Handy–Bessis bounds for the double well 0.1 cosh 2x − 0.5 cosh x

A particle on the whole line has H = ½p² + V, with V = 0.1 cosh 2x − 0.5 cosh x and ħ = m = 1. Bound the lowest level, E₀.

Bounds, including derived ones, are rounded outwards (lower ones down, upper ones up). Widths come from the printed numbers.

In z = eˣ the potential is 0.05z² − 0.25z − 0.25z⁻¹ + 0.05z⁻², and a prime is d/dx = z d/dz. The lowest state has no node, so μₜ = ∫zᵗψ dx are the moments of a positive measure. For a test function h, (H − E)h = R with
  R = −0.5h″ + (0.05z² − 0.25z − 0.25z⁻¹ + 0.05z⁻² − E)h.
At E = E₀, ∫Rψ dx = 0. Taking h = zᵗ for any integer t gives
  0.05μₜ₊₂ − 0.25μₜ₊₁ − [0.5t² + E]μₜ − 0.25μₜ₋₁ + 0.05μₜ₋₂ = 0
With μ₀ = 1 and μ₋ₜ = μₜ, in terms of E and μ₁,
  μ₂ = 10E + 5μ₁
  μ₃ = 5 + 50E + 34μ₁ + 20Eμ₁
  μ₄ = 24 + 650E + 200E² + 375μ₁ + 200Eμ₁
  μ₅ = 570 + 7900E + 2000E² + 4959μ₁ + 3480Eμ₁ + 400E²μ₁
  μ₆ = 6715 + 144220E + 55000E² + 4000E³ + 84960μ₁ + 57000Eμ₁ + 6000E²μ₁

Their Hankel matrix must be positive, also when weighted by z. Where that fails, some h has R > 0, which the integral above forbids at E₀. At E = −0.3,
  h = z² − 30z + 280 − 30z⁻¹ + z⁻²
  h″ = 4z² − 30z − 30z⁻¹ + 4z⁻²
  R = 0.05z⁴ − 1.75z³ + 19.8z² − 65.75z + 99.1 − 65.75z⁻¹ + 19.8z⁻² − 1.75z⁻³ + 0.05z⁻⁴
R is positive for z > 0, with minimum 3.7 at z ≈ 0.763 and 1.31. As h > 0 too, the local energy E + R/h exceeds E, and E₀ > −0.3 (Barta).
At E = −0.17,
  h = z⁴ − 60z³ + 1430z² − 15800z + 73600 − 15800z⁻¹ + 1430z⁻² − 60z⁻³ + z⁻⁴
  h″ = 16z⁴ − 540z³ + 5720z² − 15800z − 15800z⁻¹ + 5720z⁻² − 540z⁻³ + 16z⁻⁴
  R = 0.05z⁶ − 3.25z⁵ + 78.67z⁴ − 887.95z³ + 5028.15z² − 14336.5z + 20555 − 14336.5z⁻¹ + 5028.15z⁻² − 887.95z⁻³ + 78.67z⁻⁴ − 3.25z⁻⁵ + 0.05z⁻⁶
R is positive for z > 0, with minimum 19 at z ≈ 0.456 and 2.19. Also h > 0, so E₀ > −0.17.
At E = 0.05,
  h = z³ − 40z² + 560z − 2480 + 560z⁻¹ − 40z⁻² + z⁻³
  h″ = 9z³ − 160z² + 560z + 560z⁻¹ − 160z⁻² + 9z⁻³
  R = 0.05z⁵ − 2.25z⁴ + 33.45z³ − 182.25z² + 350.05z − 160 + 350.05z⁻¹ − 182.25z⁻² + 33.45z⁻³ − 2.25z⁻⁴ + 0.05z⁻⁵
R is positive for z > 0, with minimum 11 at z ≈ 0.228 and 4.38. Here h changes sign at z ≈ 0.128 and 7.80. Kept only where h < 0, so that hR < 0, the test function is a trial state of energy below E, so E₀ < 0.05.
At E = −0.14,
  h = z⁵ − 100z⁴ + 4000z³ − 79000z² + 802000z − 3460000 + 802000z⁻¹ − 79000z⁻² + 4000z⁻³ − 100z⁻⁴ + z⁻⁵
  h″ = 25z⁵ − 1600z⁴ + 36000z³ − 316000z² + 802000z + 802000z⁻¹ − 316000z⁻² + 36000z⁻³ − 1600z⁻⁴ + 25z⁻⁵
  R = 0.05z⁷ − 5.25z⁶ + 212.64z⁵ − 4164.25z⁴ + 42435.05z³ − 227565z² + 636330z − 893300 + 636330z⁻¹ − 227565z⁻² + 42435.05z⁻³ − 4164.25z⁻⁴ + 212.64z⁻⁵ − 5.25z⁻⁶ + 0.05z⁻⁷
R is positive for z > 0, with minimum 1200 at z ≈ 1.00. Here h changes sign at z ≈ 0.0735 and 13.6, so E₀ < −0.14.
The table has the best bounds found as more moments are used, each with an exactly checked h. Diagonalization guides the search for E. The interval's width is relative to the first excitation energy, E₁ − E₀ ≈ 0.712.

moments | matrix size | E₀ | width | seconds
z⁻² to z² | 3 | ≥ −0.42 | — | 0.03
z⁻³ to z³ | 4 | ≥ −0.42 | — | 0.03
z⁻⁴ to z⁴ | 5 | ≥ −0.25 | — | 0.03
z⁻⁵ to z⁵ | 6 | [−0.25, −0.01] | 0.34 | 0.04
z⁻⁶ to z⁶ | 7 | [−0.168, −0.01] | 0.22 | 0.05
z⁻⁷ to z⁷ | 8 | [−0.168, −0.143] | 0.035 | 0.06
z⁻⁸ to z⁸ | 9 | [−0.162, −0.143] | 0.027 | 0.07
z⁻¹⁰ to z¹⁰ | 11 | [−0.160, −0.147] | 0.018 | 0.1
z⁻¹² to z¹² | 13 | [−0.1558, −0.1500] | 0.0081 | 0.1
z⁻¹⁴ to z¹⁴ | 15 | [−0.1538, −0.1513] | 0.0035 | 0.2
z⁻¹⁶ to z¹⁶ | 17 | [−0.1529, −0.15191] | 0.0014 | 0.2

With moments from z⁻⁷ to z⁷: without the matrix weighted by z, only E₀ ≥ −0.168 is found.

Let E* be the lowest level for V = 0.1 cosh 2x − 0.25 cosh x. With test functions h,
  R = −0.5h″ + (0.05z² − 0.125z − 0.125z⁻¹ + 0.05z⁻² − E)h
  0.05μₜ₊₂ − 0.125μₜ₊₁ − [0.5t² + E]μₜ − 0.125μₜ₋₁ + 0.05μₜ₋₂ = 0
  μ₂ = 10E + 2.5μ₁
  μ₃ = 2.5 + 25E + 15.25μ₁ + 20Eμ₁
  μ₄ = 5.25 + 462.5E + 200E² + 140.625μ₁ + 100Eμ₁
At E = 0.17,
  h = z⁶ − 100z⁵ + 4000z⁴ − 83000z³ + 1000000z² − 6916000z + 23240000 − 6916000z⁻¹ + 1000000z⁻² − 83000z⁻³ + 4000z⁻⁴ − 100z⁻⁵ + z⁻⁶
  h″ = 36z⁶ − 2500z⁵ + 64000z⁴ − 747000z³ + 4000000z² − 6916000z − 6916000z⁻¹ + 4000000z⁻² − 747000z⁻³ + 64000z⁻⁴ − 2500z⁻⁵ + 36z⁻⁶
  R = 0.05z⁸ − 5.125z⁷ + 194.33z⁶ − 3383.125z⁵ + 27707.55z⁴ − 83695z³ − 132925z² + 1253770z − 2121800 + 1253770z⁻¹ − 132925z⁻² − 83695z⁻³ + 27707.55z⁻⁴ − 3383.125z⁻⁵ + 194.33z⁻⁶ − 5.125z⁻⁷ + 0.05z⁻⁸
R is positive for z > 0, with minimum 1500 at z ≈ 1.00. Also h > 0, so E* > 0.17.
At E = 0.24,
  h = z⁵ − 70z⁴ + 2000z³ − 28700z² + 217000z − 716000 + 217000z⁻¹ − 28700z⁻² + 2000z⁻³ − 70z⁻⁴ + z⁻⁵
  h″ = 25z⁵ − 1120z⁴ + 18000z³ − 114800z² + 217000z + 217000z⁻¹ − 114800z⁻² + 18000z⁻³ − 1120z⁻⁴ + 25z⁻⁵
  R = 0.05z⁷ − 3.625z⁶ + 96.01z⁵ − 1108.325z⁴ + 4966.3z³ + 1109.5z² − 56542.5z + 114720 − 56542.5z⁻¹ + 1109.5z⁻² + 4966.3z⁻³ − 1108.325z⁻⁴ + 96.01z⁻⁵ − 3.625z⁻⁶ + 0.05z⁻⁷
R is positive for z > 0, with minimum 840 at z ≈ 0.378 and 2.64. Here h changes sign at z ≈ 0.105 and 9.52, so E* < 0.24.
Moments from z⁻¹⁶ to z¹⁶ put E* in [0.18854, 0.18898], and E* − E₀ in [0.34045, 0.34188].